The hyperfine ground state of an organic radical with 14 nuclei

A spin 1/2, S₁, has H = Σ A S₁·I (model values, MHz) with 1 × ¹⁹F (I = 1/2, A = 50), 3 × ¹H (I = 1/2, A = 10), 4 × ¹H (I = 1/2, A = 1), 1 × ²H (I = 1, A = −4), 4 × ¹H (I = 1/2, A = −5) and 1 × ¹⁹F (I = 1/2, A = −15). Bound the lowest energy E₀.

Bounds are rounded outwards (lower ones down, upper ones up), term by term in the sums for δ. Errors come from the printed bounds.

E₀ is at least the sum of the minima of H's parts, and for spins a ≤ b a dot product lies between −a(b+1) and ab. Nucleus by nucleus, E₀ ≥ −50×(1/2)×(1/2 + 1) − 3×10×(1/2)×(1/2 + 1) − 4×1×(1/2)×(1/2 + 1) − 4×(1/2)×1 − 4×5×(1/2)×(1/2) − 15×(1/2)×(1/2) = −73.75.

Call the groups' total spins S₂ to S₇. A star of bonds has no sign problem, so by Perron–Frobenius the ground state has each at its largest size, K = 1/2 for S₂, 3×1/2 = 3/2 for S₃, 4×1/2 = 2 for S₄, 1 for S₅, 4×1/2 = 2 for S₆ and 1/2 for S₇. Lieb–Mattis gives its total spin, S = |1/2 + 3/2 + 2 − 1 − 2 − 1/2 − 1/2| = 0. The collinear state gives E₀ ≤ −(1/2)×(50×1/2 + 10×3/2 + 1×2 + 4×1 + 5×2 + 15×1/2) = −31.75, and group by group E₀ ≥ −50×(1/2)×(1/2 + 1) − 10×(1/2)×(3/2 + 1) − 1×(1/2)×(2 + 1) − 4×(1/2)×1 − 5×(1/2)×2 − 15×(1/2)×(1/2) = −62.25.

Slice the couplings into nested layers, each with one coupling to a sum of spins S(…):
  40 S₁·S₂ ≥ −40×(1/2)×(1/2 + 1) = −30
  9 S₁·S(2,3) ≥ −9×(1/2)×(2 + 1) = −13.5
  S₁·S(2,3,4) ≥ −1×(1/2)×(4 + 1) = −2.5
  −4 S₁·S₅ ≥ −4×(1/2)×1 = −2
  −5 S₁·S₆ ≥ −5×(1/2)×2 = −5
  −15 S₁·S₇ ≥ −15×(1/2)×(1/2) = −3.75
So E₀ ≥ −56.75.

The negative couplings give at least −10.75, and the positive ones can be treated better. For spin 1/2 and A > 0 the ground state has every group up and the central spin down, mixed with single flip-flops. Its energy is −ΣAK/2 − δ, where the secular equation reads δ = Σ A²K/(2ΣAK + 2δ − A). Here 2ΣAK = 84 and A²K = 50²×1/2 = 1250, 10²×3/2 = 150, 1²×2 = 2. The right side falls with δ, so upper and lower bounds alternate, starting from half the largest A:
  δ ≤ 25 gives δ ≥ 1250/84 + 150/124 + 2/133 ≥ 14.88 + 1.2 + 0.01 = 16.09
  δ ≥ 16.09 gives δ ≤ 1250/66.18 + 150/106.18 + 2/115.18 ≤ 18.89 + 1.42 + 0.02 = 20.33
  δ ≤ 20.33 gives δ ≥ 1250/74.66 + 150/114.66 + 2/123.66 ≥ 16.742 + 1.308 + 0.016 = 18.066
  δ ≥ 18.066 gives δ ≤ 1250/70.132 + 150/110.132 + 2/119.132 ≤ 17.824 + 1.363 + 0.017 = 19.204
So E₀ ≥ −10.75 − (84/4 + 19.204) = −50.954.

From above, couple spins of sizes a and b to c (a ⊗ b → c), step by step. In a coupled state Sᵢ acts as gᵢS(X) (projection theorem), with g = 1 at first. Joining X to Y adds the energy G times the product S(X)·S(Y), where G = Σ A gᵢgⱼ over the bonds between them:
  Align S(1,7) to 1: g = 1/2, inner bonds −15×0.25 = −3.75.
  S(1,7) with S₂, 1 ⊗ 1/2 → 1/2: product (0.75 − 2 − 0.75)/2 = −1, G = 50×(1/2) = 25, energy −25; g scales by (2 − 1)/0.75 = 4/3 and −1/3.
  S(1,2,7) with S₆, 1/2 ⊗ 2 → 5/2: product (8.75 − 0.75 − 6)/2 = 1, G = −5×(2/3) = −10/3, energy −10/3; g scales by (0.75 + 1)/8.75 = 1/5 and 4/5.
  S(1,2,6,7) with S₃, 5/2 ⊗ 3/2 → 1: product (2 − 8.75 − 3.75)/2 = −5.25, G = 10×(2/15) = 4/3, energy −7; g scales by (8.75 − 5.25)/2 = 7/4 and −3/4.
  S(1,2,3,6,7) with S₅, 1 ⊗ 1 → 2: product (6 − 2 − 2)/2 = 1, G = −4×(7/30) = −14/15, energy −14/15; g scales by 1/2 and 1/2.
  S(1,2,3,5,6,7) with S₄, 2 ⊗ 2 → 0: product (0 − 6 − 6)/2 = −6, G = 1×(7/60) = 7/60, energy −0.7.
So E₀ ≤ −3.75 − 25 − 10/3 − 7 − 14/15 − 0.7 = −2443/60, with S = 0.

Diagonalizing 356 states certifies −46.132 ≤ E₀ ≤ −46.131 MHz. Measured from the upper end, and relative to the 14.381 that it gains below the collinear state, the errors are 192% for nuclei, 112% for groups, 74% for layers, 34% for δ and 38% for the coupled state.